First hole band in a continuum model of WSe₂/MoS₂ at 0°

Take a moiré period of 8.3 nm and a mass of 0.43 mₑ, rounded so that a wave p = (h, j), in reciprocal vectors 60° apart, costs 68|p|² = 68(h² + hj + j²) meV. Summing over g = (1, 0), (−1, 1), (0, −1), and with illustrative couplings, one valley's holes see −16 Σ cos(g·r + 55°). K is (1/3, 1/3). With bands E₁(k) ≤ E₂(k) ≤ …, bound the first one's width W and the gap Δ = min E₂ − max E₁.

Bounds not marked as approximate are rounded outwards (lower ones down, upper ones up), scaled squared distances up and margins down. Percentages and bounds on W and Δ come from the printed numbers.

The potential is at least −27.6, so H ≥ 68|p|² − 27.6. Using that on the waves beyond a cutoff, in the Schur complement, gives a lower matrix to set against Ritz's. At Γ and ±K, combine each wave with its turns by 120°, which takes (1, 0) to (−1, 1), and by 240°, weighted by 1, ωᵐ and ω²ᵐ, with ω = exp(2πi/3). H conserves this rotation index m, and the waves with |p|² ≤ 1/3 give these small matrices:

k | m | diagonal entry | lowest level ≤ | with more waves
Γ | 0 | 0 | 0 | [−4.5, −4.4]
Γ | 1 | – | – | [59.2, 59.3]
Γ | 2 | – | – | [59.2, 59.3]
K | 0 | 68/3 − 16 cos 55° ≈ 13.49 | 13.5 | [11.6, 11.7]
K | 1 | 68/3 − 16 cos 175° ≈ 38.61 | 38.7 | [33.5, 33.6]
K | 2 | 68/3 − 16 cos 295° ≈ 15.905 | 16.0 | [14.5, 14.6]

Time reversal gives −K the levels of K, with m = 1 and 2 exchanged. In the whole zone |k| ≤ 1/√3, and one lower matrix serves for all levels below 53 if the omitted waves lie higher:

waves | omitted waves at least | upper − lower for E₁ and E₂ at the corners
13 | 68(√4 − 1/√3)² − 27.6 ≈ 110 | up to about 1.1
19 | 68(√7 − 1/√3)² − 27.6 ≈ 263 | up to about 0.0070

The symmetry k → −k, the rotations and a mirror with complex conjugation leave 1/12 of the zone, a triangle with corners Γ = (0, 0), M = (1/2, 0) and K = (1/3, 1/3). Cut it into cells, and let μ ≤ E₁ be the lower matrix's least eigenvalue. For any point c, μ − 68|k − c|² is concave in k, so its least value at the corners bounds the whole cell. With rounded entries, four triangles give E₁ ≥ −4.7:

corners | μ there | c | 68 × squared distance to c | least difference
Γ, (1/4, 0), (1/12, 1/12) | −4.5, −0.7, −3.2 | (0.01, 0) | 0.1, 4.0, 1.3 | −4.7
(1/12, 1/12), (1/4, 0), (1/6, 1/6) | −3.2, −0.7, 0.6 | (1/12, 1/12) | 0, 1.5, 1.5 | −3.2
(1/6, 1/6), M, K | 0.6, 7.3, 11.6 | (1/6, 1/6) | 0, 5.7, 5.7 | 0.6
(1/4, 0), M, (1/6, 1/6) | −0.7, 7.3, 0.6 | (0.25, 0.01) | 0.1, 4.1, 1.3 | −0.8

From above, freeze each cell's lowest state at its centre. Its energy is convex in k, so the corners prove E₁ ≤ 13.9:

corners | frozen state's energy there
Γ, M, (1/6, 1/6) | −3.8, 11.1, 0.7
(1/6, 1/6), (1/3, 1/12), (1/4, 1/4) | 0.8, 4.3, 6.7
(1/4, 1/4), (1/3, 1/12), K | 6.7, 4.6, 13.9
(1/3, 1/12), M, K | 5.4, 8.1, 13.4

E₂ is bounded from below like E₁, after adding to the lower matrix a large multiple of the projector on the centre's lowest state, which has rank one. Conversely, E₁ ≤ −4.454 at Γ, E₁ ≥ 11.635 at K and E₂ ≤ 14.541 at K, so Δ ≤ 2.906 and W ≥ 16.089. The slack is the distance to that, as a share of it. Now bisect the worst cell repeatedly, each half keeping its parent's bound if that is better. Here the corner values and distances aren't rounded.

triangles, at most | min E₁ ≥ | max E₁ ≤ | min E₂ ≥ | W ≤ | slack | time
4 | −4.5 | 13.9 | 13.3 | 18.4 | 14% | 54 ms
16 | −4.47 | 11.85 | 14.21 | 16.32 | 1.4% | 0.2 s
64 | −4.466 | 11.640 | 14.539 | 16.106 | 0.11% | 0.7 s

So 16.089 ≤ W ≤ 16.106 and 2.899 ≤ Δ ≤ 2.906 meV. The band is isolated, with Δ/W ≥ 0.17, and has m = 0, 0 and 0 at Γ, K and −K.

As the amplitude varies from its 16 meV, these are the lowest state's m and the least margin by which it lies below the next:

amplitude | Γ | K | −K
2 | 0, by 66 | 0, by 0.31 | 0, by 0.31
6 | 0, by 62 | 0, by 0.98 | 0, by 0.98
20 | 0, by 54 | 0, by 3.7 | 0, by 3.7
60 | 0, by 44 | 0, by 14 | 0, by 14